Ground-state phase diagram of the Ising model on the hcp lattice

The infinite hcp lattice consists of the integer points (x, y, z) with x − y ≡ 0 mod 3 for even z and x − y ≡ 1 mod 3 for odd z, with metric R² = x² + xy + y² + 2z². Each site has a spin σ = ±1, and H = Σ J σᵢσⱼ + Σ Y σᵢσⱼσₖσₗ, counting each pair once, with couplings labelled by symmetry class. Y acts on every image of the regular tetrahedron (2,−1,0), (0,0,0), (1,1,0), (1,0,1) (2 per site).

class | R² | example | pairs per site
1 | 3 | (0,0,0) to (1,1,0), Δz = 0 | 3
1′ | 3 | (0,0,0) to (1,0,1), Δz = ±1 | 3

Bound the ground-state energy per site, E₀, for all real J₁, J₁′ and Y.

With spatial averages C = ⟨σᵢσⱼ⟩ and U = ⟨σᵢσⱼσₖσₗ⟩, the energy per site is E = 3J₁C₁ + 3J₁′C₁′ + 2YU. An inequality that holds in every state of a small cluster can be averaged over all the cluster's symmetry images. That makes it a linear constraint on these moments in any configuration, periodic or not. Below, a, b, c, … are the values on a cluster's sites, in order, and brackets give the classes of their pairs.

On the regular tetrahedron a (2,−1,0), b (0,0,0), c (1,1,0), d (1,0,1), add these lines, whose means follow the arrows:
  −(ab + ac + bc) → −3C₁
  −(ad + bd + cd) → −3C₁′
  3abcd → 3U
Over 2⁴ states the least sum is −3, so L₁ = 1 − C₁ − C₁′ + U ≥ 0.
On the sites of L₁, add:
  −(ab + ac + bc) → −3C₁
  ad + bd + cd → 3C₁′
  −3abcd → −3U
Over 2⁴ states the least sum is −3, so L₂ = 1 − C₁ + C₁′ − U ≥ 0.
On the regular tetrahedron a (2,−1,0), b (0,0,0), c (1,1,0), d (1,0,1) [ab, ac, bc in class 1; ad, bd, cd in 1′; abcd in U], ⟨(1−a)(1−b)(1−c)(1+d) + (1+a)(1+b)(1+c)(1−d)⟩ = 2 + 6C₁ − 6C₁′ − 2U, so L₃ = 1 + 3C₁ − 3C₁′ − U ≥ 0.
On the sites of L₃, ⟨(1−a)(1−b)(1−c)(1−d) + (1+a)(1+b)(1+c)(1+d)⟩ = 2 + 6C₁ + 6C₁′ + 2U, so L₄ = 1 + 3C₁ + 3C₁′ + U ≥ 0.

These enclose a polytope with 4 vertices. As E is linear, its least value at a vertex bounds E₀ from below.

vertex | k with Lₖ = 0 | C₁ | C₁′ | U | E
I | 1, 2, 3 | 1 | 1 | 1 | 3J₁ + 3J₁′ + 2Y
II | 1, 2, 4 | 1 | −1 | −1 | 3J₁ − 3J₁′ − 2Y
III | 1, 3, 4 | −1/3 | 1/3 | −1 | J₁′ − J₁ − 2Y
IV | 2, 3, 4 | −1/3 | −1/3 | 1 | 2Y − J₁ − J₁′

Periodic structures realize these:
I: σ = +1 everywhere.
II: σ = −1 only where z ≡ 0 mod 2 (2-site cell).
III: σ = −1 only where x + y + z ≡ 0 mod 2 (4-site cell).
IV: σ = −1 only where x + y ≡ 0 mod 2 (4-site cell, B19 order).

As all 4 are realized, the bound is always exact. A realized vertex is a ground state wherever no adjacent vertex (in brackets) is lower:
I: 3J₁′ + 2Y ≤ 0 (II), 2J₁ + J₁′ + 2Y ≤ 0 (III), J₁ + J₁′ ≤ 0 (IV).
II: 3J₁′ + 2Y ≥ 0 (I), J₁′ ≥ J₁ (III), J₁′ + 2Y ≥ 2J₁ (IV).
III: 2J₁ + J₁′ + 2Y ≥ 0 (I), J₁ ≥ J₁′ (II), 2Y ≥ J₁′ (IV).
IV: J₁ + J₁′ ≥ 0 (I), 2J₁ ≥ J₁′ + 2Y (II), J₁′ ≥ 2Y (III).

The last table starts from the box in which each moment has its own range, and admits the Lₖ by cluster size. It counts the region's vertices and those that a structure realizes. The searches whose results were kept took 0.05 s, with candidate clusters and inequalities already listed.

inequalities | vertices | realized | relative volume
none | 8 | 2 | 6.75
up to 4 sites | 4 | 4 | 1.00